Density-matrix conditions for p-divinylbenzene in the Pariser–Parr–Pople model

The molecule is C₁₀H₁₀, with the SMILES C=Cc1ccc(C=C)cc1. Its 10 carbons, numbered in that order, have one π orbital each, and the 10 bonds are 1–2–…–8, 9–10, 3–10 and 6–9. The Hamiltonian is H = −Σ tᵢⱼhᵢⱼ + U Σ nᵢ↑nᵢ↓ + Σ Vᵢⱼ(nᵢ − 1)(nⱼ − 1), where hᵢⱼ = Σσ (c†ᵢσ cⱼσ + h.c.) hops along a bond. The hopping tᵢⱼ is 2.6 eV on 1–2 and 7–8, 2.2 eV on 2–3 and 6–7, and 2.4 eV on the other bonds, with U = 8 eV. The geometry is idealized as flat, with bonds of 1.4 Å, regular rings, radial bonds from the rings and 120° angles in the chains; 1–2–3–4 and 9–6–7–8 are trans. The last sum has each pair of atoms once. At r Å apart, Vᵢⱼ is the screened form U/(2√(1 + 0.6117r²)) rounded to 0.01 eV, which at the shortest distances gives 2.70 eV at 1.40 Å, 1.87 eV at 2.42 Å and 1.66 eV at 2.80 Å.

We bound E₀, the lowest energy of this finite lattice model with 10 π electrons and any spin, by minimizing ⟨H⟩ under conditions that every two-electron density matrix obeys. The dual solutions are verified in interval arithmetic.

Bounds are rounded outwards (lower ones down, upper ones up). Gaps, gains and their percentages come from the printed numbers.

The Hückel levels are ±5.255, ±3.960, ±2.564, ±2.400 and ±1.459 eV, so 10 free electrons close a shell below a gap of 2.918 eV. The best determinant found, which breaks spin symmetry with |n↑ − n↓| up to 0.41, gives E₀ ≤ −17.767 eV and a Lanczos vector of spin 0 over 63,504 determinants gives E₀ ≤ −20.046 eV, a correlation energy of 2.279 eV.

Averaged over spin rotations and the symmetry (1↔8, 2↔7, 3↔6, 4↔9, 5↔10), the one- and two-electron density matrices have 1355 distinct entries, which fix ⟨H⟩ and are tied by ⟨Σnᵢ⟩ = 10 and ⟨c†c(Σnᵢ − 10)⟩ = 0. Condition D asks for ⟨A†A⟩ ≥ 0 for every combination A of products cc, which gives blocks of 55 singlet and 45 triplet pairs. Alone, it lets all 45 electron pairs take the ground state of two electrons with the one-body terms divided by 9, after the products of charges are expanded. That energy is at least −3.2189 eV for a singlet and −3.2156 eV for a triplet, so E₀ ≥ 77.37 + 45×(−3.2189) = −67.4805 eV. This puts 5.59 electrons in one orbital.

Q does the same for c†c†, and G for c†c less a constant, with 100 charge and 100 spin operators. T1 and T2 ask for ⟨A†A + AA†⟩ ≥ 0 with A made of ccc or of c†cc, in which three-electron terms cancel. Here their terms lie on at most two atoms or on one of the 12 connected triples. Symmetry splits the blocks further.

conditions | largest block | seconds | E₀ ≥ | gap/correlation energy
DQ | 30 | 2.5 | −23.191 | 138%
DG | 50 | 7.0 | −20.464 | 18%
DQG | 50 | 8.2 | −20.353 | 13%
DQG + T1 | 57 | 10 | −20.253 | 9.1%
DQG + T2 terms within a bond | 50 | 8.8 | −20.353 | 13%
DQG + T2 terms on any two atoms | 140 | 13 | −20.232 | 8.2%
DQG + T1 + T2 | 176 | 23 | −20.147 | 4.4%

The optima found violate the missing conditions by these lowest eigenvalues, for A with a unit vector of coefficients over distinct products of spin orbitals.

optimum | Q (singlet, triplet) | G (charge, spin) | T1 (spin ½, 3/2) | T2 (spin ½, 3/2)
D | −3.9, −3.9 | −19, −22 | −3.7, −1.5 | −12, −11
DQ | imposed | −4.0, −2.7 | −0.50, −0.50 | −4.0, −1.4
DG | −0.052, −0.0080 | imposed | −0.022, −0.0016 | −0.029, −0.011
DQG | imposed | imposed | −0.0057, −0.0025 | −0.011, −0.010
DQG + T1 | imposed | imposed | imposed | −0.0093, −0.0098

A most violated T2 operator at the DQG optimum has 24%, 72% and 4% of its weight on one, two and three atoms. Of the 0.206 eV that T1 and T2 gain together, T1 alone brings 49% and T2 within bonds 0%. Taking one block out of DQG lowers its unrounded bound (in eV) by 1.830 for G's charge block, 0.520 for G's spin block, 0.093 for D's singlets, 0.093 for Q's singlets, 0.003 for D's triplets and 0.003 for Q's triplets. Some of the uncertified optimal moments compare with the symmetry-averaged trial state's as follows.

moment | DQ | DQG | all five | trial state
⟨n₁↑n₁↓⟩ | 0.000 | 0.136 | 0.138 | 0.139
⟨n₂↑n₂↓⟩ | 0.000 | 0.152 | 0.155 | 0.155
⟨n₃↑n₃↓⟩ | 0.000 | 0.165 | 0.178 | 0.183
⟨n₄↑n₄↓⟩ | 0.000 | 0.159 | 0.167 | 0.171
⟨n₅↑n₅↓⟩ | 0.000 | 0.159 | 0.167 | 0.172
⟨h₁₂⟩ | 0.000 | 1.666 | 1.680 | 1.694
⟨h₂₃⟩ | 0.000 | 0.678 | 0.651 | 0.630
⟨h₃₄⟩ | 0.000 | 1.146 | 1.165 | 1.172
⟨h₃,₁₀⟩ | 0.000 | 1.147 | 1.166 | 1.173
⟨h₄₅⟩ | 0.000 | 1.258 | 1.261 | 1.267
⟨S₁·S₂⟩ | 0.000 | −0.480 | −0.483 | −0.487
⟨S₂·S₃⟩ | 0.000 | −0.102 | −0.077 | −0.067
⟨S₃·S₄⟩ | 0.000 | −0.231 | −0.228 | −0.223
⟨S₃·S₁₀⟩ | 0.000 | −0.231 | −0.228 | −0.223
natural occupation 4 | 1.000 | 1.893 | 1.896 | 1.897
natural occupation 5 | 1.000 | 1.845 | 1.850 | 1.867
natural occupation 6 | 1.000 | 0.155 | 0.150 | 0.133
natural occupation 7 | 1.000 | 0.107 | 0.104 | 0.103

As the electron number N varies, the first three rungs give these lower bounds.

N | best determinant | trial spin | E₀ ≤ | DQ | DG | DQG | last gap/correlation energy
8 | −18.675 | 0 | −20.309 | −22.950 | −21.062 | −20.771 | 28%
9 | −19.386 | 1/2 | −21.231 | −24.181 | −22.090 | −21.831 | 33%
10 | −17.767 | 0 | −20.046 | −23.191 | −20.464 | −20.353 | 13%
11 | −11.386 | 1/2 | −13.231 | −16.181 | −14.522 | −13.831 | 33%
12 | −2.675 | 0 | −4.309 | −6.950 | −5.880 | −4.771 | 28%